Sum-rule bounds on the polarizability of F₂AlH

F₂AlH is planar (yz), with Al–H in that order along the twofold axis z. It has Al–F = 1.66 Å, Al–H = 1.56 Å and ∠FAlH = 121°. Ĥ is the Coulomb Hamiltonian of 8 electrons (24 more are frozen) in 8 orbitals: 2b₁² 1a₂² 5b₂² 8a₁² of Hartree–Fock (RHF) in aug-cc-pVDZ, and the 4 virtual combinations spanning their coupled response to an electric field along z. Its rounded integrals define a finite-basis problem, not the continuum one. Energies are in Eh, with totals counted from E(RHF) = −441.553 Eh. The Fock levels are 2b₁ −0.641 (93% on F), 1a₂ −0.628 (100% on F), 5b₂ −0.623 (100% on F), 8a₁ −0.506 (60% on H), v₁ 0.155, v₂ 0.410, v₃ 0.458 and v₄ 0.712. Percentages are uncertified weights of orbitals on sets of like atoms and, below, of vectors in excitations i → a of the RHF determinant (only the largest are listed).

ψ is the lowest of 468 ¹A₁ states (in C₂v). An excited state n, at ω above it, has strength s = |⟨n|Z|ψ⟩|², where Z sums the electrons' coordinates. Bound α_zz = 2Σs/ω in atomic units, from the sums m_k = Σsωᵏ, which are expectation values in ψ, and a sharp floor under ω. Bounds are rounded outwards. Widths are taken from the printed bounds; other table entries, intermediate steps and diagnostics use unrounded values.

Z takes ψ into 467 excited ¹A₁ states, as 56% 8a₁ → v₁, 17% 5b₂ → v₃ and 13% 1a₂ → v₄. The lowest (99.6% 8a₁ → v₁) has ω ≥ Δ = 0.422. Both ψ and Δ come from an untimed diagonalization, and are then verified. The sums are m₀ = 4.28151, m₁ = 2.64171, m₂ = 1.86881 and m₃ = 1.48553. Putting every ω at Δ gives Unsöld's α_zz ≤ 2m₀/Δ = 8.5630/0.422 ≈ 20.3. The mean is a₁ = m₁/m₀ = 0.61700, so by convexity α_zz ≥ 8.5630/0.61700 ≈ 13.8. With the variance b₁² = m₂/m₀ − a₁² ≈ 0.05579, the worst case is a 2×2 matrix with elements a₁, b₁ and a* that has one level at Δ. That needs a* = 0.422 + 0.05579/(0.61700 − 0.422) ≈ 0.7081, so α_zz ≤ 8.5630/(0.61700 − 0.05579/0.7081) ≈ 16.0. From m₃ the true element is a₂ ≈ 0.7748, and 8.5630/(0.61700 − 0.05579/0.7748) ≈ 15.71 is a lower bound again. In general the sums through m_2k fix k Lanczos steps, and α_zz = 2m₀/(a₁ − b₁²/(a₂ − b₂²/…)). As the derivatives of 1/ω alternate in sign, this is too low when cut off after a_k (Gauss), and too high when closed by the a* that puts a pole at Δ (Radau):
k | a_k | b_k | a* | α_zz ≥ | ≤ | width/middle
1 | 0.6170 | 0.2362 | 0.7081 | 13.8 | 16.0 | 15%
2 | 0.7748 | 0.2134 | 1.105 | 15.71 | 15.83 | 0.76%
3 | 1.430 | 0.7589 | 2.194 | 15.801 | 15.823 | 0.14%
4 | 2.525 | 0.6585 | 1.731 | 15.8195 | 15.8220 | 0.016%

The 4 steps take 0.4 ms. At k = 2, Gauss puts the rounded strengths 2.819 at 0.447 and 1.462 at 0.945, and Radau 2.449 at 0.422, 1.676 at 0.845 and 0.157 at 1.230. The uncertified spectrum's main lines are 2.44 at 0.422 (99.6% 8a₁ → v₁), 1.23 at 0.826 (83% 5b₂ → v₃) and 0.352 at 1.087 (87% 1a₂ → v₄). Radau's pole at Δ gives 73% of its bound, and the real level 73% of α_zz. The upper side has 6.9% of the unrounded slack. The oscillator strengths sum to 2m₁ = 5.28, against 8 active electrons.

For comparison, coupled Hartree–Fock with all electrons and all of aug-cc-pVDZ gives α_zz = 21.5 (uncertified). At a frequency ν < 0.422, 2/ω becomes 1/(ω − ν) + 1/(ω + ν). At k = 4, the ν² coefficient of α_zz lies in [70.53, 70.69], and α_zz(ν) in:
ν | k = 1 | k = 2 | k = 4
0.13 | [14.5, 17.3] | [16.93, 17.15] | [17.1277, 17.1336]
0.25 | [16.6, 22.8] | [21.69, 22.50] | [22.425, 22.462]
0.38 | [22.3, 68.5] | [49.2, 66.7] | [64.6, 66.3]

Changing Al–F from 1.66 Å, with new orbitals:
Al–F | Δ | m₀ | a₁ | b₁ | α_zz at k = 1 | at k = 4
1.40 Å | 0.422 | 4.183 | 0.6594 | 0.274 | [12.6, 15.1] | [14.9148, 14.9175]
1.90 Å | 0.409 | 4.375 | 0.5866 | 0.230 | [14.9, 17.2] | [17.0005, 17.0048]

So α_zz rises at each step from 1.40 Å to 1.90 Å.